A lower bound worked in full for the 1-methylallyl radical (CH₃CHCHCH₂), (3e, 3o)

The model geometry is Cs, with these bond lengths in Å: C1–C2 1.37; C2–C3 1.38; C3–C4 1.48; C1–H1 1.07; C1–H2 1.08; C2–H3 1.08; C3–H4 1.08; C4–H5, C4–H7 1.09; C4–H6 1.09. Angles: C3–C2–C1 125°, C4–C3–C2 124°, H3–C2–C1 118°, H1–C1–C2 122°, H2–C1–C2 121°, H4–C3–C2 119°, H6–C4–C3 111°, H5–C4–C3 111°. Dihedrals: H5–C4–C3–C2 −121°, C4–C3–C2–C1 180°, C3–C2–C1–H1 180°, H2–C1–C2–C3 0°, H4–C3–C2–C1 0°, H6–C4–C3–C2 0°, H3–C2–C1–H1 0°. H is the Coulomb Hamiltonian of 3 electrons in the 3 natural orbitals of a ²A″ CASSCF/cc-pVDZ solution, with 14 inner orbitals (12 a′, 2 a″) kept full.

Orbitals (Cs labels; main atomic weights):
1 (a′): σ(C3–C4); C4 2p 41%, C3 2p 36%
2 (a″): nonbonding; C3 2p 60%, C1 2p 34%
3 (a′): σ*(C3–C4); C4 2p 33%, C3 2p 29%, C3 2s 20%

With E_pq = Σ_σ a†_pσ a_qσ, and leaving out the constant energy of the nuclei and inner orbitals, H = Σ h_pq E_pq + ½ Σ (pq|rs)(E_pq E_rs − δ_qr E_ps). The integrals below, rounded to whole millihartrees (mEh), define this finite model, whose lower bounds say nothing about the continuum. Those not related to them by permutation symmetry are zero.
h₁₁ = −1714, h₂₂ = −981, h₃₃ = −750, h₁₃ = 74
(11|11) = 688, (22|22) = 381, (33|33) = 726, (11|22) = 361, (11|33) = 681, (22|33) = 374
(12|12) = 21, (13|13) = 166, (23|23) = 19
(11|13) = −8, (12|23) = −18, (13|22) = −75, (13|33) = −2

Enclose its lowest doublet energy E by a trial state and a certificate short enough to check.

Energy bounds are rounded outwards (lower ones down, upper ones up), and floors on eigenvalues and the certificate's constant are rounded down. Gaps come from the printed energies.

The determinant Φ with occupations |210⟩ has E₀ = 2h₁₁ + h₂₂ + (11|11) + 2(11|22) − (12|12) = −3020. These orthogonal functions have its spin:
E₃₁²Φ/2, with coupling to Φ (13|13) = 166, lies −2h₁₁ + 2h₃₃ − (11|11) + (33|33) − 2(11|22) + 2(22|33) + (12|12) − (23|23) = 1994 above it
E₃₂E₂₁Φ, with squared norm 2 and coupling to Φ h₁₃ + (11|13) + (12|23) + (13|22) = −27
On Φ and these, H − E₀ has the lower triangle [0; 166, 1994; −27, 33, 1833]. The coefficients 1, −0.08, 0.02 give E ≤ −3020 − 14.2508/1.0072 ≤ −3034.14. Full CI, which is numerically exact, gives E ≤ −3034.384, so the correlation energy E₀ − E is 14.384 mEh.

On 3 electrons, H is a sum over pairs of K = (h + h′)/2 + v, where h and h′ act on the pair's two electrons and v is their repulsion. A doublet has on average 1.5 singlet and 1.5 triplet pairs. Each costs at least K's lowest eigenvalue for its spin (the D condition). The normalized pair 11 has 2×(−1714)/2 + 688 = −1026.0, and 12 has (−1714 − 981)/2 + 361 ± 21. Here are K's blocks, as rounded lower triangles, each with a floor on its eigenvalues that was proved by exact elimination.
Singlet 11, 13, 22, 33: [−1026.0; 41.0, −385.0; 21.0, −25.5, −600.0; 166.0, 49.5, 19.0, −24.0] ≥ −1055.2
Singlet 12, 23: [−965.5; −56.0, −472.5] ≥ −971.8
Triplet 12, 23: [−1007.5; 20.0, −510.5] ≥ −1008.4
Triplet 13: −717.0
So E ≥ −1.5×1055.2 − 1.5×1008.4 = −3095.4, a gap of 424% of the correlation energy.

Holes give the Q condition. The full shell has the Fock elements F₁₁ = −1714 + 688 + 2×361 − 21 + 2×681 − 166 = 871, F₂₂ = −981 + 381 + 2×361 − 21 + 2×374 − 19 = 830, F₃₃ = −750 + 726 + 2×681 − 166 + 2×374 − 19 = 1901 and F₁₃ = −68, and the energy tr(h + F) = 157. Its 3 holes have −F for h and the same repulsion, and form 1.5 singlet and 1.5 triplet pairs.
Singlet 11, 13, 22, 33: [−183.0; 36.8, −539.0; 21.0, −25.5, −449.0; 166.0, 45.3, 19.0, −1175.0] ≥ −1204.7
Singlet 12, 23: [−468.5; −59.0, −972.5] ≥ −979.4
Triplet 12, 23: [−510.5; 23.0, −1010.5] ≥ −1011.6
Triplet 13: −871.0
So E ≥ 157 − 1.5×1204.7 − 1.5×1011.6 ≥ −3167.5, a gap of 925%.

Subtracting squares first does better. Let γ_pq = ⟨E_pq⟩ and Γ_pq,rs = Σ_στ ⟨a†_pσ a†_qτ a_sτ a_rσ⟩ = Γ_qp,sr = Γ_rs,pq in a real state, so that ⟨H⟩ = Σ h_pq γ_pq + ½ Σ (pr|qs) Γ_pq,rs. ‖B‖² is ⟨B†B⟩ summed over any spin components, P†_pq = a†_p↑a†_q↓ + a†_q↑a†_p↓ (one term if p = q), and σ_pq = a†_p σ a_q with Pauli's matrices.
s₁ = ‖σ₁₁ + 0.08σ₁₃ − 0.01σ₃₁‖² = 3.0003γ₁₁ + 0.0192γ₃₃ + 0.48γ₁₃ − 3Γ₁₁,₁₁ − 0.013Γ₁₃,₁₃ − 0.0065Γ₁₃,₃₁ − 0.42Γ₁₁,₁₃ + 0.0048Γ₁₁,₃₃
s₂ = ‖σ₁₃ − 0.08σ₁₁ − 0.08σ₃₁ + 0.03σ₂₂‖² = 0.0384γ₁₁ + 0.0027γ₂₂ + 3γ₃₃ − 0.48γ₁₃ − 0.0192Γ₁₁,₁₁ + 0.0048Γ₁₂,₁₂ + 0.0096Γ₁₂,₂₁ − 2.0128Γ₁₃,₁₃ − 1.0064Γ₁₃,₃₁ − 0.0027Γ₂₂,₂₂ + 0.4416Γ₁₁,₁₃ + 0.48Γ₁₁,₃₃ − 0.1104Γ₁₂,₂₃ − 0.0552Γ₁₂,₃₂
s₃ = ‖P†₁₁ + 0.08P†₂₂ + 0.08P†₃₃‖² = 1.0128 − γ₁₁ − 0.0064γ₂₂ − 0.0064γ₃₃ + 0.5Γ₁₁,₁₁ + 0.0032Γ₂₂,₂₂ + 0.0032Γ₃₃,₃₃ + 0.08Γ₁₁,₂₂ + 0.08Γ₁₁,₃₃ + 0.0064Γ₂₂,₃₃

In ⟨H⟩ − 41.1s₁ − 274.8s₂ − 262.4s₃, these coefficients change:
constant: −1.0128×262.4 ≥ −265.76
γ₁₁: −1714 − 3.0003×41.1 − 0.0384×274.8 + 262.4 ≈ −1585.46
γ₂₂: −981 − 0.0027×274.8 + 0.0064×262.4 ≈ −980.06
γ₃₃: −750 − 0.0192×41.1 − 3×274.8 + 0.0064×262.4 ≈ −1573.51
γ₁₃: 148 − 0.48×41.1 + 0.48×274.8 ≈ 260.18
Γ₁₁,₁₁: 344 + 3×41.1 + 0.0192×274.8 − 0.5×262.4 ≈ 341.38
Γ₁₂,₁₂: 361 − 0.0048×274.8 ≈ 359.68
Γ₁₂,₂₁: 21 − 0.0096×274.8 ≈ 18.36
Γ₁₃,₁₃: 681 + 0.013×41.1 + 2.0128×274.8 ≈ 1234.65
Γ₁₃,₃₁: 166 + 0.0065×41.1 + 1.0064×274.8 ≈ 442.83
Γ₂₂,₂₂: 190.5 + 0.0027×274.8 − 0.0032×262.4 ≈ 190.4
Γ₃₃,₃₃: 363 − 0.0032×262.4 ≈ 362.16
Γ₁₁,₁₃: −16 + 0.42×41.1 − 0.4416×274.8 ≈ −120.09
Γ₁₁,₂₂: 21 − 0.08×262.4 ≈ 0.01
Γ₁₁,₃₃: 166 − 0.0048×41.1 − 0.48×274.8 − 0.08×262.4 ≈ 12.91
Γ₁₂,₂₃: −36 + 0.1104×274.8 ≈ −5.66
Γ₁₂,₃₂: −150 + 0.0552×274.8 ≈ −134.83
Γ₂₂,₃₃: 19 − 0.0064×262.4 ≈ 17.32
Sharing each, unrounded, among its equal moments gives new integrals, and a new K.
Singlet 11, 13, 22, 33: [−902.71; 7.07, 97.99; 0.01, −25.46, −599.26; 12.91, 89.16, 17.32, −849.19] ≥ −905.93
Singlet 12, 23: [−904.72; −5.20, −883.79] ≥ −905.95
Triplet 12, 23: [−941.44; −0.46, −921.79] ≥ −941.46
Triplet 13: at least −787.67
So E ≥ −265.76 − 1.5×905.95 − 1.5×941.46 ≥ −3036.88, a gap of 17%, and with the short trial state −3036.88 ≤ E ≤ −3034.14.

What each square buys, with the weights optimized afresh each time:
square | E ≥ with those up to it | E ≥ with all but it
s₁ | −3056.0 | −3067.4
s₂ | −3040.5 | −3054.7
s₃ | −3036.9 | −3040.5

A semidefinite program over all squares of aa, a†a† and a†a (DQG) certifies −3034.591 (a gap of 1.4%, in 0.03 s). Adding T1 and T2′, the sums of two squares of cubic operators whose three-electron terms cancel, gives −3034.385 (exact but for rounding).